Stability against breakup of charges (+4, +1, −2, −3) of masses (∞, 1, 1, 1) in a plane

Four point charges move in a continuous plane, with H = Σ pᵢ²/2mᵢ + Σᵢ<ⱼ qᵢqⱼ/rᵢⱼ and ħ = 1. Particles 1 to 4 have charges +4, +1, −2, −3 and masses ∞, 1, 1, 1. E is the bottom of the spectrum. Labels such as 13 name groups of particles. Is there a bound state, and by how much?

All bounds are rounded outwards (lower ones down, upper ones up). Percentages come from the printed numbers and, except the first trial function's, are rounded down.

By the HVZ theorem the continuum starts at the lowest breakup into two fragments. A trial energy proves binding only against lower bounds on those. A fragment with no attraction counts as 0, and a pair with attraction −g/r and ν = 1/mᵢ + 1/mⱼ has −2g²/ν. Triples are bounded below by a verified local energy (Barta) or by their pairs. Upper bounds come from Gaussians or from their own breakups. Rounded outwards:
13: g = 8, ν = 1, energy −128
14: g = 12, ν = 1, energy −288
23: g = 2, ν = 2, energy −4
24: g = 3, ν = 2, energy −9
123: [−128.24, −128.00], not shown to be below its pair 13
124: [−288.46, −288.00], not shown to be below its pair 14
134: [−309.70, −308.20], at least 7.0% below its pair 14
234: [−9.02, −9.00], not shown to be below its pair 24

The breakups are:
fragments | their charges | energy
134 + 2 | −1, +1 | [−309.70, −308.20]
14 + 23 | +1, −1 | −292
124 + 3 | +2, −2 | [−288.46, −288.00]
13 + 24 | +2, −2 | −137
123 + 4 | +3, −3 | [−128.24, −128.00]
234 + 1 | −4, +4 | [−9.02, −9.00]
12 + 34 | +5, −5 | 0
The lowest is 134 + 2. If the lowest breakup has oppositely charged fragments, their 1/r tail binds them. Here every breakup is of that type. So the system is bound whatever a trial function gives.

A first trial function is exp(−Σ aᵢⱼrᵢⱼ²), with a₁₃ = 8.3, a₁₄ = 220, a₂₃ = 0.37, a₂₄ = 0.26 and the rest zero. Its kinetic energy is Σaν ≈ (8.3 × 1 + 220 × 1 + 0.37 × 2 + 0.26 × 2) ≈ 230. Each ⟨1/r⟩ is √(2π/Ω), where Ω is the pair's resistance in a network of conductances aᵢⱼ: Ω₁₂ = 1.629, Ω₁₃ = 0.1183, Ω₁₄ = 0.004542, Ω₂₃ = 1.608, Ω₂₄ = 1.630, Ω₃₄ = 0.1227. The potential energy is 4 × 1.964 − 8 × 7.288 − 12 × 37.19 − 2 × 1.977 − 3 × 1.963 + 6 × 7.156 ≈ −464. The total, about −234, is 24% short of −309.70.

Sums of such Gaussians, with every aᵢⱼ locally optimized as a random search adds terms, under a growing cap on their widths, give in ball arithmetic the upper bounds U. Margins are relative, and rounded down.
Gaussians | U | margin below −309.70 | below −308.20 (no proof) | seconds
1 | −234 | −24.5% | −24.1% | 0.03
3 | −292 | −5.72% | −5.26% | 0.1
8 | −306 | −1.20% | −0.714% | 0.3
20 | −309.37 | −0.107% | 0.379% | 1.0
60 | −310.00 | 0.0968% | 0.584% | 2.8
200 | −310.09 | 0.125% | 0.613% | 9.4

U first passes −309.70 with 60 Gaussians. The system is bound, by at least 0.390. A separate splitting of H into triples gives E ≥ −313.5, so the binding energy is at most 5.30.

In the last trial state (⟨1/r⟩ is rounded so as to raise the energy, and ⟨r⟩ is uncertified):
pairs | qᵢqⱼ | ⟨1/r⟩ | ⟨r⟩ | ⟨r⟩ of the pair alone
12 | +4 | 3.2082 | 0.549 | –
13 | −8 | 18.007 | 0.128 | 0.0625
14 | −12 | 45.736 | 0.0448 | 0.0417
23 | −2 | 3.3967 | 0.558 | 0.500
24 | −3 | 3.2747 | 0.551 | 0.333
34 | +6 | 12.750 | 0.142 | –